Electron capture from hydrogen (n = 2) into Mg¹¹⁺ (n = 17)

An electron in ℝ³ has H = −½Δ − 12/r_A − 1/r_B in atomic units, with A and B fixed R apart. In ξ = (r_A+r_B)/R and η = (r_B−r_A)/R, the level 18wσ of MgH¹²⁺ has axial angular momentum m = 0, no node in ξ and 17 nodes in η, and 19xσ has one more in η (the names are those of the united atom). How close do their energies E come for 70 ≤ R ≤ 100?

Bounds are rounded outwards (lower ones down, upper ones up). Percentages and the tables' bounds on the gap come from the printed numbers.

A's n = 17 parabolic state with n₁ = 0, n₂ = 16 has E ≈ −0.2491 − 1/R − 34/R² − 3757/(3R³), and B's n = 2 state with n₂ = 1 has E ≈ −1/8 − 12/R − 36/R² − 72/R³. To order 1/R these uncertified curves meet at 11/(287/2312) = 88.6, and with all their terms at 87.6. Their combinations have 16 + 1 = 17 or 18 nodes in η.

With E = −2p²/R², 2r_Ar_B(H−E) is the sum of X = −∂(ξ²−1)∂ + p²(ξ²−1) − 13Rξ on ξ > 1 and Y = −∂(1−η²)∂ + p²(1−η²) − 11Rη on |η| < 1. Both levels use X's lowest eigenvalue α, with Y's 18th or 19th β. Those never coincide, so 18wσ and 19xσ can't cross. As α + β grows with p and vanishes at a level, the level is above a trial energy exactly when α + β > 0 there. On Laguerre and Legendre series, X and Y are diagonal plus a sum of squares. Dropping the squares beyond a cut gives exact floors under α and β, and zeroing the coefficients beyond it gives ceilings.
At R = 86.5198 and p = 31.7239, 18wσ has α ≤ −1081.0368 and β ≤ 1081.0343, so α + β ≤ −0.0025, and 19xσ has α ≥ −1081.0369 and β ≥ 1081.0379, so α + β ≥ 0.001. In Y, 1006(1−η²) − 951.7η crests at η = −0.47 with the value 1231.1, 150.1 above 18wσ's β ≈ 1081.0, so the electron has to tunnel from B to A.

At 86.5198, cuts at N Laguerre and L Legendre terms give:
N | L | 18wσ | 19xσ | apart by at least | time
3 | 41 | [−0.436, −0.268] | [−0.378, −0.254] | overlap | 30 ms
3 | 45 | [−0.283, −0.268] | [−0.279, −0.265] | overlap | 30 ms
4 | 49 | [−0.26936, −0.26888] | [−0.26891, −0.26873] | overlap | 30 ms
4 | 53 | [−0.268903, −0.268889] | [−0.268896, −0.268886] | overlap | 40 ms
5 | 57 | [−0.26889020, −0.26889011] | [−0.26888767, −0.26888757] | 0.00000244 | 40 ms
6 | 57 | [−0.26889012, −0.26889011] | [−0.26888759, −0.26888758] | 0.00000252 | 40 ms

From 70 to 100 the two trade places. The last column has each one's probability (uncertified) of being on B's side of the crest in Y's potential.
R | 18wσ | 19xσ | gap ≤ | on B
70 | [−0.305, −0.304] | [−0.280, −0.279] | 0.026 | >0.99, 0.01
86.515 | [−0.2688974, −0.2688973] | [−0.2688906, −0.2688905] | 6.9×10⁻⁶ | 0.96, 0.04
86.518 | [−0.2688925, −0.2688924] | [−0.2688891, −0.2688890] | 3.5×10⁻⁶ | 0.84, 0.16
86.5198 | [−0.268890114, −0.268890113] | [−0.268887583, −0.268887582] | 2.54×10⁻⁶ | 0.49, 0.51
86.521 | [−0.2688891, −0.2688890] | [−0.2688861, −0.2688860] | 3.1×10⁻⁶ | 0.23, 0.77
86.525 | [−0.2688870, −0.2688869] | [−0.2688796, −0.2688795] | 7.5×10⁻⁶ | 0.03, 0.97
100 | [−0.265, −0.264] | [−0.249, −0.248] | 0.017 | <0.01, >0.99

A table says nothing between its rows, but the product RE falls as R grows, by the virial theorem. So on a stretch [x, y] the gap is at least (y × 19xσ's floor at y − x × 18wσ's ceiling at x)/y. For instance,
on [94.8, 100], (94.8×0.266 − 100×0.249)/100 ≥ 0.00316;
on [91.6, 94.8], (91.6×0.267 − 94.8×0.256)/94.8 ≥ 0.00198;
on [89.7, 91.6], (89.7×0.2676 − 91.6×0.2607)/91.6 ≥ 0.00134;
on [86.52016, 86.52059], (86.52016×0.2688897 − 86.52059×0.2688867)/86.52059 ≥ 1.66×10⁻⁶;
on [86.51977, 86.52016], (86.51977×0.2688901 − 86.52016×0.2688872)/86.52016 ≥ 1.68×10⁻⁶;
on [86.51937, 86.51977], (86.51937×0.2688906 − 86.51977×0.2688877)/86.51977 ≥ 1.65×10⁻⁶;
on [75.4, 80.2], (75.4×0.2911 − 80.2×0.2719)/80.2 ≥ 0.00177;
on [70, 75.4], (70×0.304 − 75.4×0.275)/75.4 ≥ 0.00722.
44 stretches prove a gap of at least 1.50×10⁻⁶, 61 stretches (2.8 s) prove 2.30×10⁻⁶, and 112 stretches (5.4 s) prove 2.50×10⁻⁶. So the least gap is in [2.50×10⁻⁶, 2.54×10⁻⁶], which fixes it to 1.6%; its top end is 0.0020% of hydrogen's n = 2 binding energy.

The slopes of the two series differ by 11/R² + 4/R³ − 3541/R⁴ = 0.00141 at R = 86.5. With that, Landau–Zener theory (no bound) gives even odds of capture in one passage at the radial speed π(2.54×10⁻⁶)²/(2 ln 2 × 0.00141) = 1.0×10⁻⁸.